Spin conditions in density-matrix bounds: thionyl chloride (SOCl₂) with S–Cl1 at 3.6 Å, (4e, 4o)

The model geometry is Cs, with these bond lengths in Å: each S–Cl 2.12; S–O 1.45. Angles: Cl1–S–Cl2 97°, Cl1–S–O 108°. From there S–Cl1 is set to 3.6 Å, the pieces moving rigidly. H is the Coulomb Hamiltonian of 4 electrons in the 4 natural orbitals of a CASSCF/def2-SVP solution, averaged equally over triplet and singlet, with 27 inner orbitals kept full. This finite model is defined by its integrals in double precision, and its lower bounds say nothing about the continuum.

Orbitals (main atomic weights):
1: σ(S–Cl2); Cl2 3p 62%, S 3p 30%
2: σ(S–Cl1); Cl1 3p 52%, O 2p 24%
3: σ*(S–Cl1); Cl1 3p 47%, S 3p 27%
4: σ*(S–Cl2); S 3p 47%, Cl2 3p 34%

The determinant Φ with occupations |2110⟩ and unpaired spins up lies at −1390.7985 hartree. E is H's lowest triplet eigenvalue, in millihartree (mEh) from there, and −E will be called the correlation energy. How much does each way of imposing the spin tighten the lower bound, and can the bounds order the triplet and the singlet of this H?

Energy bounds are rounded outwards (lower ones down, upper ones up). The gaps and percentages that follow come from the printed numbers, and are rounded up where marked ≤.

⟨H⟩ is linear in the one- and two-electron density matrices (the moments), so its minimum under conditions that every state obeys is a lower bound, here certified in interval arithmetic. The minimizing moments are called the optimum. With annihilators a, occupations n = a†a and their total N, ⟨B†B⟩ ≥ 0 for any linear combination B of monomials aa (D), a†a† (Q) or a†a (G). For aaa (T1) or a†aa (T2), the three-electron terms cancel in ⟨B†B + BB†⟩ ≥ 0. T2′ is ⟨B†B + CC†⟩ ≥ 0, where C is of type a†aa and B adds single annihilators to it.

Full CI (15 triplet functions) gives a state Ψ with the leading weights |2110⟩ 0.976, |0112⟩ 0.022, |1111⟩ 0.00077, |1201⟩ 0.00021 and occupations 1.954, 1.000, 1.000, 0.046. Ψ proves E ≤ −18.559 and is numerically exact, so a lower bound's gap to that is its own slack. The lowest singlet (led by |2200⟩ 0.595, |2020⟩ 0.381) is at most −21.718 and the lowest quintet (led by |1111⟩ 1.00) is at most 244.1.

With only ⟨X(N − 4)⟩ = 0, for X = 1 or a†a, every spin is admitted, so the singlet caps the bound at −21.718. ⟨X(S_z − 1)⟩ = 0 admits every S ≥ 1. ⟨S²⟩ = 2 on spin-averaged moments admits mixtures, such as 2/3 singlet and 1/3 quintet (2/3×0 + 1/3×6 = 2). Those trial states give 2/3×(−21.718) + 1/3×244.1 ≈ 66.9, which is above E, so this mixture does no harm. One can also fix ⟨S²⟩ together with any S_z of the triplet. In the top component, S_z = 1, which is Ψ's and has 3 ↑ and 1 ↓ electrons, ⟨S₋S₊⟩ = 2 − 1×2 = 0, so ⟨XS₊⟩ = 0 as well.

Lower bounds on E, with gaps over the correlation energy:
imposed | moments | DQG | DQG+T1 | DQG+T1+T2′ | seconds | ⟨S²⟩ at DQG
no spin | 86 | −22.43 (21%) | −21.83 (18%) | −21.73 (17%) | 0.07/0.1/0.2 | 0.01
S², averaged | 86 | −19.163 (3.3%) | −18.564 (0.027%) | −18.560 (≤ 0.0054%) | 0.06/0.09/0.2 | 2.00
S_z = 1 alone | 198 | −18.560 (≤ 0.0054%) | −18.560 (≤ 0.0054%) | −18.560 (≤ 0.0054%) | 0.1/0.2/0.4 | 2.00
S², S_z = 0 | 198 | −19.138 (3.1%) | −18.561 (≤ 0.011%) | −18.560 (≤ 0.0054%) | 0.1/0.2/0.5 | 2.00
S², S_z = 1, S₊ | 198 | −18.560 (≤ 0.0054%) | −18.560 (≤ 0.0054%) | −18.560 (≤ 0.0054%) | 0.1/0.2/0.5 | 2.00

The top component closes 99.8% of the averaged DQG gap.

With averaged moments, the DQG optimum violates T1, for example on orbitals 1 [σ(S–Cl2)], 2 [σ(S–Cl1)] and 4 [σ*(S–Cl2)]. For B = a₄↑a₂↓a₁↑ (braces are anticommutators), {B†, B} = n₁↑n₂↓n₄↑ + (1−n₁↑)(1−n₂↓)(1−n₄↑) = 1 − n₁↑ − n₂↓ − n₄↑ + n₁↑n₂↓ + n₁↑n₄↑ + n₂↓n₄↑ has the rounded mean 0.000 in the averaged Ψ, but −0.006 in that optimum.

With averaged moments, the DQG optimum violates T2, for example on orbitals 1 [σ(S–Cl2)], 2 [σ(S–Cl1)] and 4 [σ*(S–Cl2)]. For B = a†₂↑a₄↑a₁↑, {B†, B} = n₁↑(1−n₂↑)n₄↑ + (1−n₁↑)n₂↑(1−n₄↑) = n₂↑ − n₁↑n₂↑ + n₁↑n₄↑ − n₂↑n₄↑ has the mean 0.001 in the averaged Ψ, but −0.007 in that optimum.

The singlet is bounded with averaged moments and ⟨S²⟩ = 0. With the top component's bounds and the two trial energies, that encloses its height above the triplet.
conditions | singlet ≥ | at least | at most
DQG | −22.382 | −22.382 − (−18.559) = −3.823 | −21.718 − (−18.560) = −3.158
DQG+T1 | −21.819 | −21.819 − (−18.559) = −3.260 | −21.718 − (−18.560) = −3.158
DQG+T1+T2′ | −21.723 | −21.723 − (−18.559) = −3.164 | −21.718 − (−18.560) = −3.158
DQG proves that the singlet is the lower of the two in these orbitals, and the last rung pins the splitting to a width of 0.006, or 0.19% of the trial energies' difference.